Bounds on the spread of a 3e′ hole in cyclic O₃

O₃ is an equilateral triangle in the yz plane with a vertex on the z axis. It has O–O = 1.43 Å. Ĥ is the Coulomb Hamiltonian of 10 electrons (14 more are frozen) in 9 orbitals: 3a₁′² 3e′⁴ 1e″⁴ of Hartree–Fock (RHF) in cc-pVDZ, and the span of their 4 most occupied MP2 natural virtuals. Its rounded integrals define a finite-basis problem, not the continuum one. Energies are in eV, with totals counted from E(RHF) = −224.252 Eh. The Fock levels are 3a₁′ −19.93, 3e′ −17.59, 1e″ −15.02, 1a₂′ 4.71, 4e′ 9.75 and 2a₂″ 32.08. Percentages are uncertified weights of vectors in excitations i → a of the RHF determinant (only the largest are listed).

ψ is the lowest of 1374 ¹A₁ states (in C₂v). An electron is suddenly removed from 3e′. Bound the probability F(t) that the ion is left less than t above ψ, from k Lanczos steps on the normalized hole state. Their diagonal and off-diagonal elements a_k and b_k are fixed by its first 2k energy moments (ψ comes from an untimed, verified diagonalization). Bounds are rounded outwards. Widths are taken from the printed bounds; other table entries, intermediate steps and diagnostics use unrounded values.

The 3e′ spin orbital has occupation 0.9635, and its hole spreads over 2212 ²B₂ states with mean a₁ = 18.870, against Koopmans' 17.59. The variance, b₁² = 4.365², is 26% 3a₁′ 3e′ → 4e′, 11% 3a₁′ 3e′ → 1a₂′ and 9.4% 3a₁′² → 4e′. By Cantelli, F(11) ≤ 4.365²/(4.365² + 7.870²) ≈ 0.236 and F(35) ≥ 16.130²/(4.365² + 16.130²) ≈ 0.931.

With a₂ = 51.486 and b₂ = 14.181, the orthonormal polynomials at t = 23 are p₁ = 4.130/4.365 = 0.9462 and p₂ = (−28.486×0.9462 − 4.365)/14.181 = −2.2085. So a line at 23 can hold at most 1/(1 + 0.9462² + 2.2085²) ≈ 0.148. It does so when the Lanczos matrix is extended to 3×3 with the diagonal element 23 − 14.181×0.9462/(−2.2085) ≈ 29.1, which gives the rounded weights 0.8427 at 17.7, 0.1477 at 23 and 0.0097 at 58.7. By the Chebyshev–Markov–Stieltjes inequalities, its weight below t, without and with that line, encloses the true one: F(23) is in [0.842, 0.991]. No gap is needed.

The chain goes on with (a, b) = (64.9, 25.0), (79.1, 33.2), …, and 32 steps take 180 ms. The table bounds F(t), and its last row the most that any cell of a fine partition of the energy axis can hold:
t | k = 1 | k = 2 | k = 4 | k = 8 | k = 16 | k = 32
11 | [0, 0.236] | [0, 0.037] | [0, 0.003] | [0, 0.001] | [0, 0.001] | [0, 0.001]
15 | [0, 0.561] | [0, 0.177] | [0, 0.023] | [0, 0.003] | [0, 0.001] | [0, 0.001]
17 | [0, 0.846] | [0, 0.581] | [0, 0.175] | [0, 0.044] | [0, 0.002] | [0, 0.001]
19 | [0, 1] | [0.113, 0.990] | [0.573, 0.978] | [0.800, 0.971] | [0.908, 0.940] | [0.921, 0.922]
21 | [0.192, 1] | [0.664, 0.990] | [0.910, 0.979] | [0.936, 0.976] | [0.951, 0.973] | [0.968, 0.970]
23 | [0.472, 1] | [0.842, 0.991] | [0.946, 0.980] | [0.953, 0.978] | [0.968, 0.974] | [0.969, 0.974]
27 | [0.776, 1] | [0.932, 0.992] | [0.962, 0.983] | [0.968, 0.980] | [0.971, 0.978] | [0.973, 0.976]
35 | [0.931, 1] | [0.966, 0.995] | [0.970, 0.992] | [0.974, 0.985] | [0.976, 0.981] | [0.977, 0.980]
any one line | ≤ 1 | ≤ 0.99 | ≤ 0.98 | ≤ 0.97 | ≤ 0.93 | ≤ 0.93

Diagonalization (uncertified) finds the main lines 0.92 at 18.10 (85% 3e′ hole), 0.047 at 20.04 (76% 1e″² → 1a₂′), 0.0040 at 22.96 (80% 1e″² → 4e′) and 0.0052 at 41.24 (19% 3a₁′ 3e′ → 4e′). By k = 32, at least 7% of the 3e′ hole is provably outside its strongest line.

For each hole, the same bounds on F at a window's two ends bound the weight in it:
hole | occupation | a₁ | b₁ | k | heaviest Ritz line | window | weight in it
3a₁′ | 0.973 | 20.90 | 4.84 | 32 | 0.955 at 19.99 | 18 to 22 | [0.955, 0.956]
3e′ | 0.964 | 18.87 | 4.37 | 32 | 0.922 at 18.10 | 16 to 20 | [0.921, 0.930]
1e″ | 0.995 | 15.02 | 5.98 | 32 | 0.946 at 13.69 | 12 to 16 | [0.945, 0.947]